Anharmonic zero-point energy of singlet GeI₂

In dimensionless normal coordinates q ∈ ℝ³, without rotational and Coriolis terms, model singlet GeI₂ by H = Σωᵢ(pᵢ² + qᵢ²)/2 + V₃ + V₄ + 0.002Σqᵢ⁶, with pᵢ = −i∂ᵢ. In cm⁻¹, ω₁ = 222 (Ge–I stretch), ω₂ = 220 (Ge–I stretch) and ω₃ = 71 (bend), and

V₃ = −4q₁³ − 3.9q₁²q₃ − 18q₁q₂² + 1.3q₁q₃² − 1.2q₃³,
V₄ = 0.055q₁⁴ + 1.2q₁²q₂² − 0.18q₁²q₃² + 0.19q₂⁴ − 0.46q₂²q₃².

These are the leading terms, rounded, of a fit to B3LYP/def2-TZVPP gradients, and the sextic wall is added by hand. Bound the lowest eigenvalue E. All claims are about this model, not about experiment.

Bounds, including any figure marked "at least", are rounded outwards (lower ones down, upper ones up), and the threshold for t is rounded up. Widths and percentages come from the printed numbers.

The wall is needed. Without it, the potential along q = t(1, 0, 1) is 146.5t² − 7.8t³ − 0.125t⁴, negative beyond t = 15.2, so a wave packet moved out there has arbitrarily low energy.

The harmonic ground state has energy 256.5, plus ¾(0.055 + 0.19) + ¼(1.2 − 0.18 − 0.46) = 0.32375 from V₄ and 0.01125 from the wall. So E ≤ 256.835. At second order, V₃'s mean slopes lower this by 14.35²/444 + 3.75²/142 = 0.5628, and its three-quantum states by 0.1540 (0.1224 from q₁q₂²). The result, 256.1182, is no bound.

For polynomials Wᵢ(q), ‖(∂ᵢ + Wᵢ)ψ‖² ≥ 0 says that pᵢ² ≥ ∂ᵢWᵢ − Wᵢ². So E ≥ L if the potential plus Σωᵢ(∂ᵢWᵢ − Wᵢ²)/2 − L is a sum of squares. A semidefinite program finds W and Gram matrices of sizes 13 and 7, which are then made exact and checked. The slack is the distance from L to the best upper bound, 256.1190, relative to the 0.716 by which the harmonic state lies above that.

terms in Wᵢ | coefficients | L | slack | time
linear | 7 | 198.1 | 8100% | 100 ms
linear, and qᵢ², qᵢ³ | 12 | 239.7 | 2290% | 90 ms
any quadratic (without qᵢ³) | 17 | 253.1 | 422% | 100 ms
cubic in qᵢ and one other mode | 30 | 256.081 | 5.3% | 90 ms
any cubic | 33 | 256.083 | 5.0% | 100 ms

Ritz's method gives E ≤ 256.273 with up to 2 quanta (10 states), 256.1192 with up to 4 quanta (35 states) and 256.1190 with up to 6 quanta (84 states). Up to 14 quanta change none of these digits.

The last certificate's largest terms are

W₁ ≈ 0.9992q₁ − 0.0447 − 0.0253q₂² − 0.018q₁² − 0.0135q₁q₃
W₂ ≈ q₂ − 0.056q₁q₂ + 0.0023q₂q₃ + 0.001q₁²q₂ − 0.0008q₂q₃²
W₃ ≈ 0.9983q₃ − 0.0347 − 0.0169q₃² − 0.0131q₁² − 0.0072q₂²

To first order, −18q₁q₂² calls for 2·(−18)/662 = −0.054 as the coefficient of q₁q₂ in W₂; the optimum has −0.056. The dual program is a relaxation: it minimizes the energy over moments of q that obey just these inequalities. The next table gives the fall in L when one Wᵢ alone is kept linear, and uncertified moments for linear W / cubic W / the best Ritz state.

mode | loss | ⟨q⟩ | ⟨q²⟩ | ⟨q⁴⟩
1 (222) | 11 | 0.027 / 0.065 / 0.065 | 0.651 / 0.506 / 0.506 | 30.44 / 0.72 / 0.77
2 (220) | 6.9 | 0 | 0.624 / 0.502 / 0.502 | 42.23 / 0.68 / 0.76
3 (71) | 2.4 | 0.077 / 0.054 / 0.054 | 0.895 / 0.506 / 0.506 | 53.73 / 0.77 / 0.77

Of the first row's slack, the second row (one-mode terms) removes 72%, and the fourth (those and pairs of modes) 99.935%. For this model of singlet GeI₂, 256.083 ≤ E ≤ 256.1190, a width of 0.014% of E. The harmonic value 256.5 is too high by at least 0.38, and the second-order one is not excluded. With the wall raised from 0.002, the same methods give [256.114, 256.143] (width 0.029) at 0.006 and [256.171, 256.224] (width 0.053) at 0.02.

Gaps and ratios use the printed bounds unless stated. Intermediate decimals and uncertified values are each rounded from full precision. The final lower bound is the row 'any cubic', and needs its whole certificate, not just the terms printed.